Two bosons and an impurity in a one-dimensional trap

Two identical bosons A of mass 2 and an atom B of mass 1 move on a continuous line, each in a harmonic trap with ħ = ω = 1. Pairs repel by gδ(x − x′), with g(AA) = 3 and g(AB) = 10. E is the third level of even parity of the internal motion, without the centre of mass's ½.

Bounds are rounded outwards (lower ones down, upper ones up). Gaps come from the printed numbers.

In mass-scaled coordinates this is a plane oscillator, where a pair of reduced mass μ makes a δ line of strength γ = g√μ: 3√1 = 3.0000 for AA and 10√(2/3) = 8.1650 for AB. Each ordering fills a wedge of angle φ, with cos²φ = 1 × (2/3)/2² = 1/6 (65.905°) for AAB and cos²φ = (2/3) × (2/3)/1² = 4/9 (48.190°) for ABA. Free levels are 1, 3, 3, 5, 5, 5, 7, 7, …, and hard cores on all three pairs give 3 + 180°/65.905° in AAB, so 3 ≤ E ≤ 5.732.

In the free states with (2, 0) and (0, 2) quanta along and across AA, √π V = 3.0000 × [[1, 0], [0, 1/2]] + 2 × 8.1650 × [[3/8, 5/24], [5/24, 17/24]] ≈ [[9.124, 3.402], [3.402, 13.067]], with eigenvalues 7.164 and 15.027, so first order estimates 3 + 15.027/√π = 11.478, beyond even the hard-core value.

Weinstein weakens each line by letting it act on only n Hermite modes. With G their free resolvent, each negative eigenvalue of 1/γ + G(ε) is a level lifted above ε. Take ε = 4.33 and the mode exp(−x²/2), which leaves 3.83 for the motion across. On one line G = Γ(−1.665)/2Γ(−1.165) = 0.20525. Between lines √π G = Σⱼ C(2j, j) 4⁻ʲ cos²ʲφ/(2j + 1 − ε):
AA and AB: −1/3.33 − (1/12)/1.33 + (1/96)/0.67 + (5/3456)/2.67 + 0.000211/4.67 + …, so the whole series gives G = −0.19567
AB and the other AB: −1/3.33 − (2/9)/1.33 + (2/27)/0.67 + (20/729)/2.67 + (70/6561)/4.67 + …, so G = −0.19370.
On AA and the normalized sum of the AB modes (whose coupling to AA gains √2), 1/γ + G = [[0.33333 + 0.20525, −0.27672], [−0.27672, 0.12247 + 0.20525 − 0.19370]], with eigenvalues −0.0065 and 0.679. Of three free levels under 4.33, two can stay, so E ≥ 4.33. At 4.38, [[0.576, −0.270], [−0.270, 0.183]] lifts zero of three, too few.

Rayleigh–Ritz with polynomials in each wedge's polar coordinates gives upper bounds. Gaps are relative to the shift from 3, about 2.07.
n | trial functions | lower | upper | gap | time
1 | hard cores | 4.33 | 5.74 | 68% | 80 ms
2 | hard cores | 4.44 | 5.74 | 63% | 90 ms
4 | 45 | 5.043 | 5.066 | 1.1% | 0.11 s
8 | 91 | 5.0622 | 5.0655 | 0.16% | 0.14 s
16 | 191 | 5.06470 | 5.06545 | 0.036% | 0.26 s
32 | 305 | 5.06524 | 5.06545 | 0.010% | 0.62 s
So 5.06524 ≤ E ≤ 5.06545. Eight modes give 4.402 without AA (whose trial ⟨V⟩ is 0.355) and 3.688 without AB (whose trial ⟨V⟩ is 0.149).

The same methods enclose the other low levels of this symmetry.
level | free | bounds (lower at n = 8) | all cores hard
lowest | 1 | [3.15983, 3.16065] | 1 + 180°/65.905° ≈ 3.731 in AAB
second | 3 | [4.437803, 4.437818] | 1 + 180°/48.190° ≈ 4.735 in ABA
fourth | 5 | [5.788079, 5.788100] | 1 + 360°/65.905° ≈ 6.462 in AAB
fifth | 5 | [6.396302, 6.396365] | 3 + 180°/48.190° ≈ 6.735 in ABA
sixth | 5 | [6.9823, 6.9905] | 5 + 180°/65.905° ≈ 7.731 in AAB

Scaling all couplings:
g(AA), g(AB) | lower at n = 16 | upper
0.3, 1 | 3.66892 | 3.66916
1.5, 5 | 4.6704 | 4.6716
6, 20 | 5.35735 | 5.35771
30, 100 | 5.651918 | 5.651973